How many s, p, d, f and g electrons does Ra³⁺ have?

The radium ion Ra³⁺ has 85 electrons and a fixed nucleus, with H = Σᵢ(−½∇ᵢ² − 88/rᵢ) + W (continuum, nonrelativistic, atomic units), where W sums 1/rᵢⱼ over 3570 pairs. Let n count the electrons with orbital angular momentum l. Bound ⟨n⟩ in an exact ground state, of energy E.

Bounds are rounded outwards (lower ones down, upper ones up). The gap and percentages come from the printed numbers.

The Hartree–Fock determinant [Xe] 4f¹⁴ 5d¹⁰ 6s² 6p⁵ ²P° gives E ≤ −23092. So for any number t, a lower bound L on H + tn gives, in the ground state, t⟨n⟩ ≥ L − E ≥ L + 23092. Smearing the 85 electrons to Gaussians of width s lowers their repulsion, and their difference from a screening charge (charges q shaped like exp(−r²/a²)) has a positive Coulomb energy. Dropping that square gives Onsager's inequality W ≥ Σᵢu(rᵢ) − D, with u(r) = maxₛ[Σq erf(r/√(a² + s²))/r − 1/(√(2π)s)] and D = ΣΣqq′/√(π(a² + a′²)). That leaves independent electrons, whose lowest levels we add up. At t = 0, (q, a) = (3.9, 0.025), (15.6, 0.091), (37.6, 0.29), (26.4, 0.9) gives D ≤ 8864.22 (the unrounded sum of self-energies near 243, 1067, 1945, 309 and cross terms near 727, 568, 129, 2178, 514, 1185). At a few radii, with one term for each Gaussian and the smeared electron's self-energy last, adding the terms as rounded:

r | best s | u(r) | screened charge 88 − ru
0.01 | 0.013 | 150 + 191 + 146 + 33 − 31 = 489 | 83.1
0.03 | 0.017 | 109 + 184 + 146 + 33 − 23 = 449 | 74.5
0.1 | 0.036 | 39.0 + 132.8 + 139.7 + 32.9 − 11.1 = 333.3 | 54.7
0.3 | 0.086 | 13.0 + 52.0 + 105.2 + 31.8 − 4.6 = 197.4 | 28.8
1 | 0.31 | 3.90 + 15.60 + 37.57 + 22.77 − 1.29 = 78.55 | 9.5
3 | 1.2 | 1.30 + 5.20 + 12.53 + 8.76 − 0.33 = 27.46 | 5.6

Lower bounds on the filled levels of −½∇² − 88/r + u are 1s² −3397.37, 2s² −589.40, 2p⁶ −571.13, 3s² −148.83, 3p⁶ −139.59, 3d¹⁰ −121.85, 4s² −37.94, 4p⁶ −33.66, 4d¹⁰ −25.59, 4f¹⁴ −14.47, 5s² −9.29, 5p⁶ −7.65, 5d¹⁰ −4.78, 6s² −2.61, 6p⁵ −2.15, so E ≥ −14618.59 − 8864.22 ≥ −23483. That gap, 391 or 1.7% of the upper bound's size, gets divided by t, so t can't be small, while a large t distorts the atom.

The term tn shifts every level of one l by t, so t > 0 bounds the count from below and t < 0 from above. Each time the screening is refitted and the levels are refilled. An l that the determinant leaves empty is only lowered. The table has the best t tried from a round series, and, if that gives information, a smaller and a larger one.

l | t | L | count
s | 100 | −22792 | ≥ 3.0
s | 200 | −22291 | ≥ 4.0
s | 500 | −21091 | ≥ 4.0
s | −20 | −23940 | ≤ 42.4
s | −50 | −25028 | ≤ 38.8
s | −100 | −27541 | ≤ 44.5
p | 70 | −22397 | ≥ 9.9
p | 150 | −21445 | ≥ 10.9
p | 300 | −20531 | ≥ 8.5
p | −20 | −24252 | ≤ 58.0
p | −50 | −25777 | ≤ 53.7
p | −100 | −28994 | ≤ 59.1
d | 50 | −22662 | ≥ 8.6
d | 100 | −22162 | ≥ 9.3
d | 200 | −21674 | ≥ 7.0
d | −15 | −24082 | ≤ 66.0
d | −30 | −24809 | ≤ 57.3
d | −70 | −27199 | ≤ 58.7
f | 3000 | −23199 | ≥ −0.1 (no information)
f | −20 | −24151 | ≤ 53.0
f | −50 | −25478 | ≤ 47.8
f | −100 | −28297 | ≤ 52.1
g | −15 | −23694 | ≤ 40.2
g | −30 | −24117 | ≤ 34.2
g | −70 | −25893 | ≤ 40.1

With the p levels raised by 150, (q, a) = (3.3, 0.023), (13.4, 0.083), (31.1, 0.25), (35.6, 0.85) gives D ≤ 8212.20 and, per electron, the lower bounds 1s² −3416.17, 2s² −605.12, 2p⁶ −437.59, 3s² −160.56, 3d¹⁰ −134.58, 4s² −45.53, 4d¹⁰ −33.35, 4f¹⁴ −22.45, 5s² −12.04, 5d¹⁰ −7.01, 6s² −3.11, 5f¹⁴ −3.04, 6d⁹ −1.73, so H + tn ≥ −13232.43 − 8212.20 ≥ −21445. Compared with t = 0, the filling has 14 more in 5f and 9 more in 6d, with 6 fewer in 3p, 6 fewer in 4p, 6 fewer in 5p and 5 fewer in 6p. Hence the p count is ≥ (−21445 + 23092)/150 ≥ 10.9.

With the d levels lowered by 30, (q, a) = (4.3, 0.026), (18, 0.099), (33.9, 0.32), (26.2, 1.5) gives D ≤ 7717.91 and, per electron, the lower bounds 1s² −3414.85, 2s² −608.17, 2p⁶ −589.67, 3d¹⁰ −170.95, 3s² −167.88, 3p⁶ −158.62, 4d¹⁰ −71.61, 4s² −53.79, 4p⁶ −49.53, 5d¹⁰ −44.19, 6d¹⁰ −34.88, 7d¹⁰ −31.88, 4f⁹ −31.05, so H + tn ≥ −17090.85 − 7717.91 ≥ −24809. Compared with t = 0, the filling has 10 more in 6d and 10 more in 7d, with 5 fewer in 4f, 2 fewer in 5s, 6 fewer in 5p, 2 fewer in 6s and 5 fewer in 6p. Hence the d count is ≤ (−24809 + 23092)/(−30) ≤ 57.3.

With the g levels lowered by 30, (q, a) = (4.4, 0.027), (18.3, 0.1), (35.4, 0.35), (25, 1.5) gives D ≤ 7677.17 and, per electron, the lower bounds 1s² −3419.89, 2s² −611.16, 2p⁶ −592.78, 3s² −169.68, 3p⁶ −160.54, 3d¹⁰ −143.11, 4s² −53.43, 4p⁶ −49.21, 4d¹⁰ −41.37, 5g¹⁸ −34.34, 4f¹⁴ −31.12, 6g⁷ −31.05, so H + tn ≥ −16439.45 − 7677.17 ≥ −24117. Compared with t = 0, the filling has 18 more in 5g and 7 more in 6g, with 2 fewer in 5s, 6 fewer in 5p, 10 fewer in 5d, 2 fewer in 6s and 5 fewer in 6p. Hence the g count is ≤ (−24117 + 23092)/(−30) ≤ 34.2.

Taking the best rows, and that each count lies between 0 and 85:

l | determinant | certified
s | 2 + 2 + 2 + 2 + 2 + 2 | 4.0 to 38.8
p | 6 + 6 + 6 + 6 + 5 | 10.9 to 53.7
d | 10 + 10 + 10 | 9.3 to 57.3
f | 14 | 0.0 to 47.8
g | 0 | 0.0 to 34.2

The lower bounds account for 24.2 of the 85 electrons, or 28%. The table shows a positive mean count for s, p and d, and leaves that open for f and g.